An acceptor in a spherical valence band under uniaxial strain

The Luttinger parameters are γ₁ = 1 and γ₂ = γ₃ = 0.35. With spin-3/2 matrices J, in effective atomic units, H = 0.9375p² − 0.35(p·J)² + J_z² − 1/r. Enclose E, the lowest level with F_z = L_z + J_z = 3/2 and odd parity, in the 3D continuum.

Bounds are rounded outwards (lower ones down, upper ones up). Gaps and percentages come from the printed numbers.

The bands' inverse masses are 0.3 and 1.7. At p = 0 the states J_z = 3/2, 1/2, −1/2, −3/2 have energies 2.25, 0.25, 0.25 and 2.25, so the lowest edge is E₀ = 0.25. The kinetic energy is ½p·Gp for a 12×12 matrix G, whose symmetric choice has eigenvalues −0.4 (×4), 1.35 (×6) and 2.75 (×2). The momenta commute, so 0.7iε_abc J_c can be added to G_ab for free, which makes them 0.3 (×10) and 4.5 (×2).

The kinetic energy is at least 0.15p², and the sector's lowest Coulomb level has n = 2, so E ≥ −1/(2·0.3·2²) + 0.25 ≥ −0.1667. From above, the trial function r e^(−λr) with nℓ, m, spin = 2p, 1, 1/2 has ⟨H⟩ = 0.43λ² − 0.5λ + 0.25, and λ = 0.58 gives E ≤ 0.1047.

To prove E ≥ ε, show that H − ε has no negative eigenvalue. For a share t of the kinetic energy, write H − ε = [t(p² + λ²)/2 − 1/r] + W. The bracket is diagonal in the Sturmians, which are Coulomb functions with the common exponent λ and ⟨1/r⟩ = 1. Its entries are tλn − 1, with n = radial nodes + ℓ + 1, so only the first few are negative. W is a sum of squares ‖Xψ‖². Projecting each Xψ on a few Sturmians can only lower it, and leaves a finite matrix (Bazley–Fox).

Now every square is projected on n ≤ N + 1 and ℓ ≤ max ℓ + 1. The upper bound is Rayleigh–Ritz's on n ≤ N, with its own λ, and both are checked in interval arithmetic.
N | max ℓ | functions | λ | t | lower | upper | gap/binding | seconds, given λ
2 | 1 | 2 | 1.4 | 0.28 | −0.04 | 0.103 | 0.82 | 0.09
3 | 2 | 4 | 1.2 | 0.28 | 0.039 | 0.102 | 0.36 | 0.1
4 | 3 | 10 | 1.2 | 0.25 | 0.0649 | 0.0814 | 0.094 | 0.1
6 | 5 | 26 | 1.2 | 0.24 | 0.07407 | 0.07577 | 0.0097 | 0.1
8 | 6 | 46 | 1.2 | 0.24 | 0.07475 | 0.07510 | 0.0020 | 0.2
11 | 7 | 92 | 1.5 | 0.15 | 0.074883 | 0.074926 | 2.5e-4 | 0.1
15 | 8 | 148 | 1.5 | 0.15 | 0.0749040 | 0.0749119 | 4.5e-5 | 0.2
21 | 9 | 280 | 2 | 0.087 | 0.07490876 | 0.07490935 | 3.4e-6 | 0.4
29 | 11 | 496 | 2.5 | 0.056 | 0.074909178 | 0.074909226 | 2.7e-7 | 0.9
The binding energy obeys 0.175090774 ≤ E₀ − E ≤ 0.175090822, and relative gaps use its lower end. The earlier lower bound falls short of the best upper one by 138% (heaviest mass).

At N = 15 and ε = 0.0749040, W = ½p·(G − 0.15)p + diag(2.006346, 0.006346, 0.006346, 2.006346).

Keeping only the lowest angular momenta, at N = 15 and the same λ, with t searched afresh:
max ℓ | its weight in ψ at N = 29 (uncertified) | lower | upper
1 | 0.9510 | −0.04 | 0.101
3 | 0.0474 | 0.0701 | 0.0760
5 | 0.0015 | 0.07479 | 0.074946

The best Ritz function's moments (uncertified), with the first trial's in brackets, are ⟨1/r⟩ ≈ 0.394 (0.290), ⟨r⟩ ≈ 3.34 (4.31), ⟨p²⟩ ≈ 0.680 (0.336), ⟨J_z⟩ ≈ 0.489 (0.500) and ⟨J_z²⟩ ≈ 0.272 (0.250).

Other levels, bounded the same way:
sector | level | lower | upper | level − E ≥ | ≤
F_z = 3/2, even | 1 | 0.17160 | 0.17163 | 0.09669 | 0.09673
F_z = 1/2, even | 1 | −0.48199 | −0.48185 | −0.55690 | −0.55675
F_z = 1/2, odd | 1 | 0.07262 | 0.07264 | −0.00229 | −0.00226

The sector's lowest level of H + gJ_z² is concave in g, and its slope is the mean ⟨J_z²⟩. So the chords between lower bounds at ±g and E ≤ 0.074909226 enclose that mean.
g | lower at g | lower at −g | mean ≥ | ≤
0.3 | 0.154946972 | −0.009548889 | 0.266 | 0.282
0.03 | 0.083049153 | 0.066728682 | 0.2713 | 0.2727
0.003 | 0.075724939 | 0.074093011 | 0.27190 | 0.27208